Extending a lower bound as orbitals are added: the valence electrons of beryllium dihydride with its Be–H2 and Be–H3 bonds stretched to 1.85 Å

Beryllium dihydride (BeH₂, SMILES [BeH2]), with its Be–H2 and Be–H3 bonds stretched from 1.28 to 1.85 Å. It lies along z. We keep 4 electrons in 6 delocalized RHF/6-31G* orbitals, named by their main parts, and freeze the other 2. Filled in the mean field: 1 = σ(Be–H2) + σ(Be–H3), 2 = σ(Be–H2) − σ(Be–H3). Empty: 3 = σ*(Be–H2) + σ*(Be–H3), 4 = σ*(Be–H2) − σ*(Be–H3), 5 = px(Be), 6 = py(Be).

Let a_p and b_p remove an up and a down electron from orbital p, and E_pq = a_p†a_q + b_p†b_q. Then H = Σ h_pq E_pq + ½ Σ (pq|rs) (E_pq E_rs − δ_qr E_ps) is defined by these rounded integrals, with h_pq = h_qp and (pq|rs) = (qp|rs) = (rs|pq). Any others are set to zero. That can drop small repulsion integrals, apart from their mean field, which we add to h. With that and the rounding, this H is only a model of the active space. Energies are in millihartree.
h11 = −1286, h22 = −1251, h33 = −1010, h44 = −834, h55 = −1007, h66 = −1007, h13 = −2, h24 = 1
(11|11) = 328, (11|22) = 332, (11|33) = 329, (11|44) = 347, (11|55) = 298, (11|66) = 298, (22|22) = 346, (22|33) = 332, (22|44) = 352, (22|55) = 275, (22|66) = 275, (33|33) = 345, (33|44) = 357, (33|55) = 301, (33|66) = 301, (44|44) = 386, (44|55) = 311, (44|66) = 311, (55|55) = 365, (55|66) = 326, (66|66) = 365
(12|12) = 143, (13|13) = 72, (14|14) = 51, (15|15) = 38, (16|16) = 38, (23|23) = 76, (24|24) = 73, (25|25) = 10, (26|26) = 10, (34|34) = 122, (35|35) = 43, (36|36) = 43, (45|45) = 14, (46|46) = 14, (56|56) = 19
(11|13) = −9, (11|24) = −3, (22|13) = −34, (22|24) = −25, (33|13) = −17, (33|24) = −20, (44|13) = −14, (44|24) = −8, (55|13) = 58, (55|24) = 52, (66|13) = 58, (66|24) = 52
(12|14) = −29, (12|23) = −80, (12|34) = 125, (13|24) = 69, (14|23) = 54, (14|34) = −37, (15|35) = 39, (16|36) = 39, (23|34) = −79, (25|45) = 11, (26|46) = 11

We have numbered the empty orbitals roughly in order of falling occupation, from a preliminary diagonalization of the whole active space. We begin with orbitals 1 to 4, dropping every term of H that has another, and then bring back the others one at a time. H, E₀, the operators and the sums over orbitals always refer to the orbitals kept so far.

E₀ is the lowest energy of this finite-basis H for 4 electrons with total spin 0. ⟨H⟩ is linear in the moments γ_pq = ⟨E_pq⟩ and Γ(pq|rs) = ⟨E_pq E_rs⟩ − δ_qr γ_ps, the spin-free one- and two-electron reduced density matrices (RDMs). As H is real, we can take the state to be real, with γ_pq = γ_qp and Γ(pq|rs) = Γ(rs|pq) = Γ(qp|sr). Minimizing ⟨H⟩ over all values of the moments that meet a chosen set of necessary conditions is a semidefinite program, and gives a lower bound (the variational 2-RDM method, or bootstrap).

Our operators are the excitations E_pq, the triplet excitations M_pq = √6 b_p†a_q, the singlet pairs S_pq = b_q a_p + b_p a_q, the triplet pairs T_pq = √6 a_q a_p, the hole pairs S† and T†, and c_p = √2 a_p and c†. The square roots only clear fractions. Averaging a state over all directions of its spin leaves γ and Γ unchanged, so we always do so, for trial states too. Then γ and Γ determine the averages of our operators' products. Normal ordering gives
⟨E_pq†E_rs⟩ = δ_pr γ_qs + Γ(qp|rs)
⟨M_pq†M_rs⟩ = 3δ_pr γ_qs − Γ(qp|rs) − 2Γ(qs|rp)
⟨S_pq†S_rs⟩ = Γ(pr|qs) + Γ(ps|qr)
⟨T_pq†T_rs⟩ = Γ(pr|qs) − Γ(ps|qr)
For holes, add 2δ_pq w_rs + 2δ_rs w_pq − δ_ps w_rq − δ_rq w_ps to each Γ(pq|rs), where w = δ − γ.

The N-representability conditions that we impose are:
- Sum rules, two for the number of electrons and one for the total spin: Σ γ_pp = 4, Σ_r Γ(pq|rr) = 3γ_pq and Σ_r Γ(pr|rq) = 0.
- Box bounds: 0 ≤ γ_pp ≤ 2, 0 ≤ Γ(pp|qq) ≤ 4, and any other γ is within ±1 and Γ within ±2.
- ⟨A†A⟩ ≥ 0 for each single operator A above.
- The square O†O has ⟨O†O⟩ ≥ 0 for every real combination O of the operators in a chosen basis, so that their moment matrix ⟨A†B⟩ is positive semidefinite. It has a block for each type of operator, and the constant 1 counts as type E. Complete blocks give the P (S, T), Q (S†, T†) and G (E, M) conditions.

This H is small enough to diagonalize, so we do that first. To make a trial state, we take the main kets of the exact lowest state, and optimize and round their amplitudes. This trial state, which we don't normalize, gives an upper bound. In its kets, pq creates the singlet pair a_p†b_q† + a_q†b_p†, and pp creates a_p†b_p†.
ψ = 500|11 22⟩ − 68|11 33⟩ − 50|22 33⟩ + 37|12 34⟩ − 33|11 44⟩ − 26|22 44⟩ + 13|33 44⟩ − 7|13 24⟩ + 3|13 44⟩
Its energy is U ≈ −3403.435, and its correlation energy, counted from its first ket, is 45. The orbitals hold 1.95, 1.93, 0.08 and 0.04 electrons. By the gap we mean U minus the lower bound, and by a gain or loss a rise or fall of the lower bound. We also solve with complete blocks beforehand, and use that bound and E₀ to judge our progress and decide when to stop.

We start with the operators that act only within orbitals {2, 3}:
Block E: 1, E22, E23, E32, E33
Block M: M22, M23, M32, M33
Block S: S22, S23, S33
Block S†: S22†, S23†, S33†
Block T: T23
Block T†: T23†
Block c: c2, c3
Block c†: c2†, c3†
The bound is then −8121.

At each step we look for single operators or small groups that would rule out the current minimizer, and shortlist them, mainly by cheap estimates that use ψ. We try each candidate by solving again, and keep the one that raises the bound most per operator. Those that we show or work through are picked afterwards: the winner, and a sample that favours large gains and violations. Choices are made before rounding, and ties or very near ties are broken arbitrarily. Gains, losses and computed bounds follow from the rounded gaps, so a very small gain or loss shows as zero. Moments, matrix entries, weights and other diagnostics are each rounded from unrounded values, so they can disagree in the last digits, or show as zero when small. Numbers are computed in floating point unless they are called proved. Proved bounds are rounded outwards, and the windows between them come from the printed numbers, as do percentages. By the minimizer we mean the optimal moments, taken near their analytic centre if they aren't unique.

In tables, O combines the new operators, and perhaps some already in the basis, so that its square has a negative average at the minimizer.

Steps 1 to 12, showing only what we keep:
step | gap | add | O | ⟨O†O⟩ | in ψ | gain
1 | 4718 | M14 | M14 − M23 | −12 | <0.1 | 1017
2 | 3701 | E12, E34 | E12 − E23 + E34 | −12 | 0.1 | 1454
3 | 2247 | E41, E43 | E43 + 0.9 E34 − 0.8 E41 | −9.0 | 1.4 | 799
4 | 1448 | E21 | E21 + 0.9 E12 | −3.2 | 0.21 | 399
5 | 1049 | S14 | S14 + S23 | −4.5 | <0.01 | 284
6 | 765 | S11†, S44† | S22† + S44† + 0.9 S11† | −11 | 3.2 | 336
7 | 429 | M13 | M13 + M22 | −6.2 | 0.17 | 131
8 | 297.5 | E24 | E24 − 0.9 E33 | −3.4 | 0.14 | 125.6
9 | 171.9 | E14 | E14 − E34 | −1.2 | 0.08 | 98.6
10 | 73.3 | E13, E31, E42 | E13 + 0.4 E42 + 0.3 E31 | −0.53 | 0.25 | 56.9
11 | 16.39 | S12†, S34† | S12† + 0.3 S34† | −0.13 | 0.037 | 7.36
12 | 9.03 | M12, M21 | M12 + 0.9 M21 | −0.22 | 0.005 | 4.33

With 19 operators added, the gap is 4.70. We stop here to keep the program small. We try removing each operator in turn, and drop 15 that add little. We keep these, with a gap of 4.75:
Block E: all but E11 and E44
Block M: M12, M21, M23
Block S†: all but S13†, S14† and S24†

The sum-of-squares certificate for the conditions that we chose, rounded to rational numbers and verified in exact arithmetic, proves E₀ ≥ −3408.19.

With the trial state, we have proved −3408.19 ≤ E₀ ≤ −3403.43, a window of 4.76, or 11% of ψ's correlation energy. Our earlier diagonalization gave E₀ ≈ −3403.52, so the lower bound is off by 4.67 and the upper by 0.09.

Now bring back orbital 5, px(Be). That can lower E₀, so the last lower bound need not hold.

As before, we first diagonalize H, solve with complete blocks, and make a trial state:
ψ = 200|11 22⟩ − 27|11 33⟩ − 19|22 33⟩ + 15|12 34⟩ − 13|11 44⟩ − 11|22 44⟩ − 10|22 55⟩ + 5|33 44⟩ − 3|13 24⟩
Its energy is U ≈ −3404.803, and its correlation energy, counted from its first ket, is 47. The orbitals hold 1.95, 1.93, 0.08, 0.04 and 0.00 electrons.

With the basis that we have, the bound is −4527.

The dual solution is a certificate: it writes ⟨H⟩ as the bound plus nonnegative terms, such as weighted squares. A term's slack is its value in ψ, so the slacks add up to the gap and show where the bound, or ψ, falls short. In a tight certificate, an operator's square can therefore have a large weight only if the operator nearly annihilates ψ. A certificate's split into squares isn't unique, so squares that we quote in different places can come from different splits.

No operator in the basis acts on the new orbital yet. So for as long as box bounds account for over 30% of the gap, we try whole classes of operators that do, and keep the class that gains most per operator if it closes at least a fifth of the gap. The gap is 1122.
Slack in each block or other part of the certificate, leaving out any that rounds to zero: box bounds 1115, single operators 3, E 2, M 1, S† 1.
Terms with most slack, taking at most one from each block: 144(2 + Γ(13|55)) has 288; 110(2 + Γ(24|55)) has 220; 78(2 + Γ(15|35)) has 156.
The off-diagonal moments that lower the minimizer's energy most, relative to ψ, are Γ(13|55) = −2 (0.00 in ψ; coefficient 116 in ⟨H⟩, counting every term with this moment), Γ(24|55) = −2 (0.00 in ψ; coefficient 104 in ⟨H⟩), Γ(15|35) = −2 (0.00 in ψ; coefficient 78 in ⟨H⟩) and Γ(15|53) = −2 (0.00 in ψ; coefficient 78 in ⟨H⟩).
add | gain
E15, E25, E35, E45 | 197
E15, E25, E35, E45, E51, E52, E53, E54, E55 | 1097
E51, E52, E53, E54 | 145
M15, M25, M35, M45 | 629
M15, M25, M35, M45, M51, M52, M53, M54, M55 | 1015
M51, M52, M53, M54 | 412
S15, S25, S35, S45, S55 | 544
S15†, S25†, S35†, S45†, S55† | 573
T15, T25, T35, T45 | 0
T15†, T25†, T35†, T45† | 0
We keep M15, M25, M35 and M45.

The gap is 493.
Terms with most slack: 78(2 + Γ(15|35)) has 156; 43(2 + Γ(35|35)) has 86; 38(2 + Γ(15|15)) has 72.
Off the diagonal, the energy is lowered most by Γ(13|55) = −2 (0.00 in ψ; coefficient 116 in ⟨H⟩), Γ(24|55) = −1.96 (0.00 in ψ; coefficient 104 in ⟨H⟩) and Γ(15|35) = −2 (0.00 in ψ; coefficient 78 in ⟨H⟩).
add | gain
E15, E25, E35, E45 | 0
E15, E25, E35, E45, E51, E52, E53, E54, E55 | 468
E51, E52, E53, E54 | 3
M51, M52, M53, M54 | 386
M51, M52, M53, M54, M55 | 386
S15, S25, S35, S45, S55 | 4
S15†, S25†, S35†, S45†, S55† | 148
T15, T25, T35, T45 | 30
T15†, T25†, T35†, T45† | 28
We keep M51, M52, M53 and M54.

The gap is 107.1.
Terms with most slack: 15(2 − Γ(11|24)) has 31; the square of M53 − 0.44 M35 − 0.19 M51 + … with weight 43 has 20.
add | gain
E15, E25, E35, E45 | 20.2
E15, E25, E35, E45, E51, E52, E53, E54, E55 | 83.9
E51, E52, E53, E54 | 23.9
M55 | 0.0
S15, S25, S35, S45, S55 | 4.9
S15†, S25†, S35†, S45†, S55† | 4.9
T15, T25, T35, T45 | 33.6
T15†, T25†, T35†, T45† | 6.5
We keep E15, E25, E35, E45, E51, E52, E53, E54 and E55.

If a square averages to −v at the minimizer, forcing it up to zero should raise the bound by about kv²/2, where k is its stiffness. A new operator often gains more than that, since it allows other squares too. One extra solve gives the stiffness of every square: 1/k = gᵀ(∇²Φ)⁻¹g, where g is the gradient of that average with respect to the independent moments, and Φ = −μ Σ log det is the interior-point solver's barrier, summed over the blocks and scalar inequalities, at the central path's point with μ = gap/200.

Step 1. The gap is 23.21. We try 22 candidates, and show 9.
Slack by part: box bounds 0.3, single operators 4.1, E 13.6, M 3.4, S† 1.8.
Terms with most slack: the square of E15 + 0.66 E53 + 0.32 E35 + 0.21 E51 with weight 65 has 6; the square of T24 with weight 49 has 2.4; the square of M15 − 0.59 M35 + 0.38 M53 − 0.23 M51 with weight 7.4 has 1.8.
(a) The minimizer has γ22 = 1.89 (1.93 in ψ) and γ11 = 1.89 (1.95 in ψ). For A = M12, B = M34 and C = M21,
⟨A†A⟩ = 3γ22 − 2Γ(11|22) − Γ(12|21) = 0.07
⟨A†B⟩ = −Γ(12|43) − 2Γ(13|42) = −0.08, ⟨B†B⟩ = 3γ44 − 2Γ(33|44) − Γ(34|43) = 0.07
⟨A†C⟩ = −3Γ(12|12) = −0.08, ⟨B†C⟩ = −Γ(12|34) − 2Γ(14|32) = −0.06, ⟨C†C⟩ = 3γ11 − 2Γ(11|22) − Γ(12|21) = 0.10
So O = A + 0.9B + 0.8C has ⟨O†O⟩ = −0.17, against 0.050 in ψ.
Adding M34 would give the enlarged matrix the lowest eigenvalue −0.068, whose eigenvector's square has stiffness 420, which suggests a gain of 1.0. It gains 1.84.
(b) The minimizer has Γ(22|33) = 0.00 (0.06 in ψ), Γ(13|42) = 0.052 (0.032 in ψ; coefficient 138 in ⟨H⟩), Γ(11|44) = 0.00 (0.04 in ψ), Γ(12|43) = −0.025, Γ(14|41) = 0.00 and Γ(23|32) = 0.00. For O = T14 + T23,
⟨O†O⟩ = [Γ(11|44) − Γ(14|41)] + [Γ(22|33) − Γ(23|32)] + 2[Γ(12|43) − Γ(13|42)] = 0.000 + 0.000 − 0.154 = −0.154, against 0.004 in ψ.
Adding T14 and T23 would give eigenvalue −0.073 and stiffness 810, so we expect 2.2. They gain 2.37.
(c) The minimizer has Γ(13|44) = 0.056 (0.00 in ψ; coefficient −28 in ⟨H⟩), γ33 = 0.09, γ44 = 0.030, Γ(13|31) = −0.02, Γ(24|42) = 0.02, Γ(24|44) = −0.018 and Γ(44|44) = 0. For O = E44 − 0.9 E13 + 0.8 E24,
⟨O†O⟩ = [γ44 + Γ(44|44)] + 0.81[γ33 + Γ(13|31)] + 0.64[γ44 + Γ(24|42)] − 1.8Γ(13|44) + 1.6Γ(24|44) − 1.44Γ(13|42) = 0.030 + 0.057 + 0.032 − 0.101 − 0.029 − 0.075 = −0.086, against 0.061 in ψ.
Adding E44 would give eigenvalue −0.058 and stiffness 180, so we expect 0.30. It gains 0.49.
Gains from other candidates: M24, M31 and M55 → 0.79; M43 → 0.71; S12 and S34 → 1.11; S13† → 0.12; S14† → 0.32; S55† → 4.71.
We keep S55†, which puts a singlet pair into px(Be).

Step 2. The gap is 18.50. We try 22 candidates.
Off the diagonal, the energy is lowered most by Γ(15|15) = −0.37 (−0.09 in ψ; coefficient 38 in ⟨H⟩), Γ(23|23) = −0.35 (−0.26 in ψ; coefficient 76 in ⟨H⟩), Γ(13|22) = 0.10 (0.00 in ψ; coefficient −68 in ⟨H⟩) and Γ(14|23) = −0.16 (−0.12 in ψ; coefficient 108 in ⟨H⟩).
As a check, we then solve for each operator not yet in block E, with these gains: E11 → 0.21; E44 → 0.21.
And for each not yet in block M: M11 → 0.00; M13 → 0.00; M14 → 0.05; M22 → 0.00; M24 → 0.00; M31 → 0.00; M32 → 0.02; M33 → 0.00; M34 → 2.40; M41 → 0.06; M42 → 0.00; M43 → 0.79; M44 → 0.00; M55 → 0.00.
And for each not yet in block S†: S13† → 0.02; S14† → 0.08; S15† → 0.00; S24† → 0.58; S25† → 0.00; S35† → 0.00; S45† → 0.00.
The best of these is also the best of our candidates. We keep M34. Since M34 takes an electron from the nearly empty orbital 4, it nearly annihilates ψ, and its square averages to only 0.042 there. The new certificate has M34 in the square of M12 + 0.99 M34 + 0.76 M21 + 0.09 M23, with weight 16.

Step 3. The gap is 16.10. We try 22 candidates, and show 13.
Terms with most slack: the square of E15 + 0.65 E53 + 0.51 E35 + 0.2 E51 with weight 53 has 4.4; the square of S11† + 0.73 S22† + 0.22 S33† + 0.16 S44† + … with weight 27 has 1.9.
(a) The minimizer has Γ(34|43) = −0.006 (0.024 in ψ; coefficient 122 in ⟨H⟩), Γ(33|44) = 0.006 (0.029 in ψ), Γ(13|24) = −0.227 (−0.202 in ψ; coefficient 138 in ⟨H⟩), Γ(11|22) = 3.71, Γ(12|21) = −1.86 and Γ(14|23) = −0.11. For O = S34 + 0.2 S12,
⟨O†O⟩ = [Γ(33|44) + Γ(34|43)] + 0.04[Γ(11|22) + Γ(12|21)] + 0.4[Γ(13|24) + Γ(14|23)] = 0.000 + 0.074 − 0.135 = −0.061, against 0.0024 in ψ.
Adding S12 and S34 would give eigenvalue −0.060 and stiffness 580, so we expect 1.0. They gain 0.93.
(b) The minimizer has Γ(25|54) = −0.07 (0.00 in ψ; coefficient 22 in ⟨H⟩) and γ24 = −0.05 (0.00 in ψ; coefficient 2 in ⟨H⟩). For A = M24, B = M55 and C = M22,
⟨A†A⟩ = 3γ44 − 2Γ(22|44) − Γ(24|42) = 0.00
⟨A†B⟩ = −Γ(24|55) − 2Γ(25|54) = 0.17, ⟨B†B⟩ = 3γ55 − 3Γ(55|55) = 0.07
⟨A†C⟩ = 3γ24 − 3Γ(22|24) = −0.11, ⟨B†C⟩ = −Γ(22|55) − 2Γ(25|52) = 0.00, ⟨C†C⟩ = 3γ22 − 3Γ(22|22) = 0.06
So O = A − 0.7B + 0.5C has ⟨O†O⟩ = −0.30, against 0.079 in ψ.
Adding M22, M24 and M55 would give eigenvalue −0.17 and stiffness 73, so we expect 1.1. They gain 1.12, though none of them helps alone.
(c) The minimizer has Γ(24|33) = −0.04 (0.00 in ψ; coefficient −40 in ⟨H⟩) and Γ(13|44) = 0.04 (0.00 in ψ; coefficient −28 in ⟨H⟩). For A = T23, B = T14 and C = T34,
⟨A†A⟩ = Γ(22|33) − Γ(23|32) = 0.01
⟨A†B⟩ = Γ(12|43) − Γ(13|42) = −0.06, ⟨B†B⟩ = Γ(11|44) − Γ(14|41) = 0.00
⟨A†C⟩ = Γ(23|34) − Γ(24|33) = 0.06, ⟨B†C⟩ = Γ(13|44) − Γ(14|43) = 0.03, ⟨C†C⟩ = Γ(33|44) − Γ(34|43) = 0.01
So O = A + 0.9B − 0.8C has ⟨O†O⟩ = −0.23, against 0.010 in ψ.
Adding T14, T23 and T34 would give eigenvalue −0.10 and stiffness 380, so we expect 1.9. They gain 2.04.
Gains from other candidates: E11 → 0.50; E44 → 0.50; M14 → 0.09; M24, M42 and M55 → 1.39; M24 and M55 → 1.01; M41 → 0.13; M43 → 0.22; S24† → 0.60; T12, T14 and T23 → 1.04; T23 and T34 → 0.44.
We keep T14, T23 and T34.

Steps 4 to 8, showing only what we keep:
step | gap | add | O | ⟨O†O⟩ | in ψ | gain
4 | 14.06 | T13, T24 | T24 + 0.6 T13 | −0.055 | 0.0008 | 2.22
5 | 11.84 | E11 | E24 + 0.5 E11 − 0.45 E22 + 0.1 E31 + 0.1 E42 | −0.035 | 0.045 | 0.86
6 | 10.98 | S13† | S13† − 0.3 S11† | −0.023 | 0.036 | 0.67
7 | 10.31 | S11, S33, S44, S55 | S44 + 0.9 S55 + 0.4 S33 + 0.3 S11 | −0.30 | 0.15 | 1.55
8 | 8.76 | S22 | S44 + 0.7 S33 + 0.2 S22 + 0.1 S11 | −0.10 | 0.008 | 1.12

With 31 operators added, the gap is 7.64. We stop here to keep the program small. We try removing each operator in turn, and drop 10 that add little. We keep these, with a gap of 7.69:
Block E: all but E25, E44, E45, E52 and E54
Block M: M15, M25, M45, M51, M53, M54
Block S: S11, S22, S33, S44, S55
Block S†: all but S14†, S15†, S24†, S25†, S35† and S45†
Block T: T13, T14, T23, T24, T34

The sum-of-squares certificate for the conditions that we chose, rounded to rational numbers and verified in exact arithmetic, proves E₀ ≥ −3412.49.

With the trial state, we have proved −3412.49 ≤ E₀ ≤ −3404.80, a window of 7.69, or 16% of ψ's correlation energy. Our earlier diagonalization gave E₀ ≈ −3405.57, so the lower bound is off by 6.92 and the upper by 0.77.

Now bring back orbital 6, py(Be).

As before, we first diagonalize H, solve with complete blocks, and make a trial state:
ψ = 200|11 22⟩ − 29|11 33⟩ − 18|22 33⟩ + 14|12 34⟩ − 13|11 44⟩ − 11|22 55⟩ − 11|22 66⟩ − 10|22 44⟩ + 5|33 44⟩ + 4|13 22⟩ − 3|13 24⟩ − 2|13 55⟩ − 2|13 66⟩ + 2|24 55⟩ + 2|24 66⟩ + 2|33 55⟩ + 2|33 66⟩ + |13 44⟩ − |24 33⟩
Its energy is U ≈ −3407.310, and its correlation energy, counted from its first ket, is 49. The orbitals hold 1.94, 1.93, 0.08, 0.04, 0.01 and 0.01 electrons, each rounded separately.

With the basis that we have, the bound is −4183.

The gap is 776.
Off the diagonal, the energy is lowered most by Γ(24|66) = −2 (0.00 in ψ; coefficient 104 in ⟨H⟩), Γ(16|36) = −2 (−0.01 in ψ; coefficient 78 in ⟨H⟩), Γ(36|36) = −2 (0.01 in ψ; coefficient 43 in ⟨H⟩) and Γ(13|66) = −0.74 (0.00 in ψ; coefficient 116 in ⟨H⟩).
add | gain
E16, E26, E36, E46, E56 | 109
E16, E26, E36, E46, E56, E61, E62, E63, E64, E65, E66 | 756
E61, E62, E63, E64, E65 | 32
M16, M26, M36, M46, M56 | 291
M16, M26, M36, M46, M56, M61, M62, M63, M64, M65, M66 | 683
M61, M62, M63, M64, M65 | 126
S16, S26, S36, S46, S56, S66 | 512
S16†, S26†, S36†, S46†, S56†, S66† | 406
T16, T26, T36, T46, T56 | 2
T16†, T26†, T36†, T46†, T56† | 0
We keep S16, S26, S36, S46, S56 and S66.

The gap is 264.2.
Slack by part: box bounds 224, single operators 1, E 29, S 4, S† 3, T 3.
Off the diagonal, the energy is lowered most by Γ(16|36) = −2 (−0.01 in ψ; coefficient 78 in ⟨H⟩), Γ(24|66) = −1.24 (0.00 in ψ; coefficient 104 in ⟨H⟩) and Γ(13|55) = −0.42 (0.00 in ψ; coefficient 116 in ⟨H⟩).
add | gain
E16, E26, E36, E46, E56 | 33.9
E16, E26, E36, E46, E56, E61, E62, E63, E64, E65, E66 | 252.4
E61, E62, E63, E64, E65 | 17.8
M16, M26, M36, M46, M56 | 33.4
M16, M26, M36, M46, M56, M61, M62, M63, M64, M65, M66 | 231.5
M61, M62, M63, M64, M65 | 0.0
S16†, S26†, S36†, S46†, S56†, S66† | 106.1
T16, T26, T36, T46, T56 | 54.3
T16†, T26†, T36†, T46†, T56† | 0.0
We keep E16, E26, E36, E46, E56, E61, E62, E63, E64, E65 and E66.

Step 1. The gap is 11.84. We try 15 candidates, and show 7.
Terms with most slack: the square of E16 + 0.46 E63 + 0.41 E36 + 0.1 E61 with weight 76 has 1.8; the square of S34 with weight 20 has 0.9; the square of S12† − 0.41 S23† + 0.22 S34† with weight 83 has 0.9.
(a) The minimizer has Γ(25|54) = −0.061 (0.00 in ψ; coefficient 22 in ⟨H⟩), Γ(22|55) = 0, Γ(24|55) = −0.010, Γ(25|52) = 0, Γ(44|55) = 0.01 and Γ(45|54) = −0.01. For O = T25 − 0.9 T45,
⟨O†O⟩ = [Γ(22|55) − Γ(25|52)] + 0.81[Γ(44|55) − Γ(45|54)] − 1.8[Γ(24|55) − Γ(25|54)] = 0.000 + 0.016 − 0.092 = −0.076, against 0.024 in ψ.
Adding T25 and T45 would give eigenvalue −0.044 and stiffness 230, so we expect 0.22. They gain 0.33, though neither helps alone.
(b) The minimizer has Γ(25|54) = −0.06 (0.00 in ψ; coefficient 22 in ⟨H⟩) and Γ(55|55) = 0.037 (0.007 in ψ). For A = M24 and B = M55,
⟨A†A⟩ = 3γ44 − 2Γ(22|44) − Γ(24|42) = 0
⟨A†B⟩ = −Γ(24|55) − 2Γ(25|54) = 0.13, ⟨B†B⟩ = 3γ55 − 3Γ(55|55) = 0
So O = A − B has ⟨O†O⟩ = −0.26, against 0.055 in ψ.
Adding M24 and M55 would give eigenvalue −0.13 and stiffness 61, so we expect 0.52. They gain 0.54, though neither helps alone.
(c) The minimizer has Γ(16|36) = −0.054 (−0.01 in ψ; coefficient 78 in ⟨H⟩), Γ(11|33) = 0.08, Γ(13|31) = −0.03 and Γ(66|66) = 0.028. For O = S13 + S66,
⟨O†O⟩ = [Γ(11|33) + Γ(13|31)] + 2Γ(66|66) + 4Γ(16|36) = 0.050 + 0.056 − 0.216 = −0.110, against 0.047 in ψ.
Adding S13 would give eigenvalue −0.077 and stiffness 320, so we expect 0.95. It gains 1.54.
Gains from other candidates: M16, M61 and M63 → 0.60; S24 → 0.13; S66† → 0.54; T12 → 0.80.
We keep S13. The new certificate has S13 in the square of S66 + 0.72 S55 + 0.57 S13 + 0.31 S33 + …, with weight 25, and its cross terms with S13 supply 56 of the coefficient 78 of Γ(16|36) in ⟨H⟩.

Step 2. The gap is 10.30. We try 12 candidates, and show 8.
(a) The minimizer has Γ(11|13) = 0.13 (0.04 in ψ; coefficient −18 in ⟨H⟩). For A = S11†, B = S13†, C = S55† and D = S66†,
⟨A†A⟩ = 4 − 4γ11 + 2Γ(11|11) = 0.104
⟨A†B⟩ = −2γ13 + 2Γ(11|13) = 0.057, ⟨B†B⟩ = 2 − γ11 − γ33 + Γ(11|33) + Γ(13|31) = 0.067
⟨A†C⟩ = 2Γ(15|15) = −0.419, ⟨B†C⟩ = 2Γ(15|35) = −0.05, ⟨C†C⟩ = 4 − 4γ55 + 2Γ(55|55) = 3.94
⟨A†D⟩ = 2Γ(16|16) = −0.481, ⟨B†D⟩ = 2Γ(16|36) = −0.05, ⟨C†D⟩ = 2Γ(56|56) = 0.06, ⟨D†D⟩ = 4 − 4γ66 + 2Γ(66|66) = 3.93
So O = A − 0.5B + 0.1C + 0.1D has ⟨O†O⟩ = −0.026, against 0.070 in ψ.
Adding S66† would give eigenvalue −0.038 and stiffness 520, so we expect 0.38. It gains 0.82.
(b) The minimizer has Γ(13|24) = −0.28 (−0.19 in ψ; coefficient 138 in ⟨H⟩), Γ(34|43) = −0.006 (0.021 in ψ; coefficient 122 in ⟨H⟩), Γ(33|44) = 0.006 (0.026 in ψ), Γ(11|22) = 3.74, Γ(12|21) = −1.85 and Γ(14|23) = −0.09. For O = S34 + 0.2 S12,
⟨O†O⟩ = [Γ(33|44) + Γ(34|43)] + 0.04[Γ(11|22) + Γ(12|21)] + 0.4[Γ(13|24) + Γ(14|23)] = 0.000 + 0.076 − 0.148 = −0.072, against 0.0039 in ψ.
Adding S12 and S34 would give eigenvalue −0.070 and stiffness 1800, so we expect 4.4. They gain 2.91, though neither helps alone.
(c) The minimizer has Γ(13|55) = −0.022 (0.000 in ψ; coefficient 116 in ⟨H⟩), Γ(15|53) = −0.010 (0.000 in ψ; coefficient 78 in ⟨H⟩), Γ(35|53) = −0.015 (0.000 in ψ; coefficient 43 in ⟨H⟩), Γ(11|55) = 0.005, Γ(15|51) = 0.005 and Γ(33|55) = 0.015. For O = S35 + 0.9 S15,
⟨O†O⟩ = [Γ(33|55) + Γ(35|53)] + 0.81[Γ(11|55) + Γ(15|51)] + 1.8[Γ(13|55) + Γ(15|53)] = 0.000 + 0.008 − 0.058 = −0.050, against 0.0002 in ψ.
Adding S15 and S35 would give eigenvalue −0.027 and stiffness 780, so we expect 0.28. They gain 0.34, though neither helps alone.
Gains from other candidates: M35 → 0.25; M56 and M65 → 0.20; S24 → 0.48; S24† → 0.08; T12 → 0.67.
We keep S12 and S34. To see why S34 and S12 go together, note that S34|12 34⟩ = −2 S12|11 22⟩ and S34|13 24⟩ = S12|11 22⟩. In ψ, |12 34⟩, |13 24⟩ and |11 22⟩ have amplitudes 14, −3 and 200, so they cancel in S34 + 0.15 S12. Its square averages to 0.00011 in ψ, against 0.046 for S34 alone. The new certificate has S12 in the square of S34 + 0.16 S12, with weight 64, and its cross terms with S12 supply 21 of the coefficient 138 of Γ(13|24) in ⟨H⟩.

Steps 3 to 9, showing only what we keep:
step | gap | add | O | ⟨O†O⟩ | in ψ | gain
3 | 7.39 | T12 | T14 + T23 + 0.1 T12 | −0.040 | 0.039 | 0.78
4 | 6.61 | S24 | S24 + 0.8 S13 + 0.8 S66 | −0.075 | 0.0034 | 0.84
5 | 5.77 | S23 | S34 − 0.7 S23 + 0.2 S12 | −0.036 | 0.011 | 0.65
6 | 5.12 | M35 | M15 − 0.6 M35 − 0.1 M51 | −0.036 | 0.023 | 0.39
7 | 4.73 | S66† | S22† + 0.8 S11† + 0.24 S33† + 0.1 S44† + 0.1 S66† | −0.011 | 0.027 | 0.31
8 | 4.42 | S25, S45 | S25 + S45 | −0.086 | 0.0040 | 0.53
9 | 3.89 | S15, S35 | S15 + S35 | −0.020 | 0.0002 | 0.33

With 29 operators added, the gap is 3.56. We stop here, and accept this gap against the 2.011 that complete blocks would leave. We try removing each operator in turn, and drop 19 that add little. We keep these, with a gap of 3.75:
Block E: all but E11, E16, E25, E26, E44, E45, E46, E51, E52, E53, E54, E56, E61, E62, E63, E64 and E65
Block M: M15, M51
Block S: all but S14 and S56
Block S†: S11†, S12†, S22†, S23†, S33†, S34†, S44†, S55†, S66†
Block T: T12, T13, T14, T23, T24, T34

The sum-of-squares certificate for the conditions that we chose, rounded to rational numbers and verified in exact arithmetic, proves E₀ ≥ −3411.06. These are some of its main squares:
weight | operator | slack
171 | E24 + 0.68 E13 + 0.18 E31 + 0.18 E55 + … | 0.21
123 | E23 + 0.67 E14 − 0.62 E34 − 0.57 E12 + … | 0.48
87 | S34 + 0.17 S12 − 0.11 S23 | 0.03
51 | T23 + 0.99 T14 − 0.08 T34 + 0.04 T12 | 0.25
20 | S22† + 0.84 S11† + 0.24 S33† + 0.1 S44† + … | 0.15
Note that E24|12 34⟩ = −E31|11 22⟩ and E24|13 24⟩ = 2 E31|11 22⟩. In ψ, |12 34⟩, |13 24⟩ and |11 22⟩ have amplitudes 14, −3 and 200, so they cancel in E24 + 0.1 E31. Its square averages to 0.0093 in ψ, against 0.029 for E24 alone.
Since E23 puts an electron into the nearly full orbital 2, it nearly annihilates ψ, and its square averages to only 0.047 there.
Note that S22†|11 33⟩ = S33†|11 22⟩. These kets have amplitudes −29 and 200 in ψ, so they cancel in S22† + 0.14 S33†. Its square averages to 0.019 in ψ, against 0.10 for S22† alone.

With the trial state, we have proved −3411.06 ≤ E₀ ≤ −3407.30, a window of 3.76, or 7.7% of ψ's correlation energy. Our earlier diagonalization gave E₀ ≈ −3407.57, so the lower bound is off by 3.49 and the upper by 0.27.

Here is a summary, with the gaps that complete blocks would leave, alone and with the T1 and T2 conditions (⟨O†O + OO†⟩ ≥ 0 for every cubic O):
orbitals | operators kept | gap | with P, Q and G | with T1 and T2 too
4 | 25 | 4.75 | 0.420 | 0.089
5 | 46 | 7.69 | 2.039 | 0.771
6 | 56 | 3.75 | 2.011 | 0.265